Inner projections for two charged anyons with statistics parameter 1/3 in a trap

Two anyons in a plane gain the phase exp(iπα), α = 1/3, on exchange, and their wavefunction vanishes at contact. They have H = ½(p₁² + p₂² + r₁² + r₂²) + V in oscillator units, with V = 5/r at distance r. E is the lowest level with relative angular momentum 2 + α and an unexcited centre of mass.

Bounds are rounded outwards (lower ones down, upper ones up). Gaps come from the printed numbers.

Write the state as f(r) times the free r^(7/3) exp(−r²/4). On f, H = 13/3 + K + V, and means ⟨…⟩ have the weight r^(17/3) exp(−r²/2). Here Krᵏ = k rᵏ − k(k + 14/3) rᵏ⁻², so Kr = −(17/3)/r + r and Kr² = −40/3 + 2r². Its levels are 0, 2, 4, 6, … ⟨Krᵏ⟩ = 0 and ⟨r⟩ = μ = √2 Γ(23/6)/Γ(10/3) ≈ 2.487298 give ⟨r⁻¹⟩ = (3/17)μ, ⟨r²⟩ = 20/3, ⟨r³⟩ = (23/3)μ, ⟨r⁴⟩ = 520/9 and ⟨r⁵⟩ = (667/9)μ.

Schwarz's inequality gives V ≥ |g⟩⟨g|/⟨g²/V⟩ for any g. Choosing g = (K − ε)f makes this weaker repulsion solvable: it lifts as many of K's levels above ε as the quadratic form G = ⟨fg⟩ + ⟨g²/V⟩ has negative directions. Try f = 1 + (15/17)r, with Kf = −5/r + (15/17)r and 1/V = r/5:
⟨f²⟩ = ⟨1 + (30/17)r + (225/289)r²⟩ = 1 + (30/17)μ + 1500/289 = 1789/289 + (30/17)μ
⟨f Kf⟩ = ⟨−5/r − 75/17 + (15/17)r + (225/289)r²⟩ = −(15/17)μ − 75/17 + (15/17)μ + 1500/289 = 225/289
⟨rf²⟩ = ⟨r + (30/17)r² + (225/289)r³⟩ = μ + 200/17 + (1725/289)μ = 200/17 + (2014/289)μ
⟨rf Kf⟩ = ⟨−5 − (75/17)r + (15/17)r² + (225/289)r³⟩ = −5 − (75/17)μ + 100/17 + (1725/289)μ = 15/17 + (450/289)μ
⟨r(Kf)²⟩ = ⟨25/r − (150/17)r + (225/289)r³⟩ = (75/17)μ − (150/17)μ + (1725/289)μ = (450/289)μ.
So G ≈ 1.5531 − 12.482ε + 5.8197ε², negative from 0.133 to 2.012. K's next level is 2, so this proves only E − 13/3 ≥ 2. This f has the exact cusp, so (K + V)f = 75/17 + (15/17)r, with mean 2.03023 and variance 0.0389. Temple's bound would need a mean below the free level 2.

At ε = 2.012, two levels must be lifted:
f = 1 + 0.033r − 0.14r²
g ≈ −0.187/r − 0.145333 − 0.033396r + 0.00168r² (used unrounded)
⟨fg⟩ ≈ −0.04734
⟨g²/V⟩ ≈ 0.04396;
f = 1 + 0.96r + 0.21r²
g = −5.44/r − 4.812 − 0.97152r − 0.00252r²
⟨fg⟩ ≈ ⟨−5.44/r − 10.0344 − 6.73344r − 1.945699r² − 0.2064384r³ − 0.0005292r⁴⟩ ≈ −46.1088
⟨g²/V⟩ ≈ ⟨5.91872/r + 10.47091 + 6.745096r + 1.875465r² + 0.1936207r³ + 0.0009792922r⁴ + 1.270080×10⁻⁶r⁵⟩ ≈ 46.0980.
G ≈ [[−0.00338, −2.86×10⁻⁵], [−2.86×10⁻⁵, −0.0108]] is negative definite, so E − 13/3 ≥ 2.012. Bazley's projection on 1, 2, 4, 8 and 16 of K's eigenfunctions gives 2.000, 2.0094, 2.01174, 2.01230 and 2.012413.

Building f from the first n of 1, r, r², …, with Rayleigh–Ritz in the same, encloses E − 13/3. Gaps are relative to V's shift of this level, about 2.01.
n | lower | upper | gap | time
2 | 1.999 | 2.016 | 0.85% | 10 ms
3 | 2.012433272 | 2.012433286 | 7.0×10⁻⁷% | 10 ms
So 6.345766605 ≤ E ≤ 6.345766620.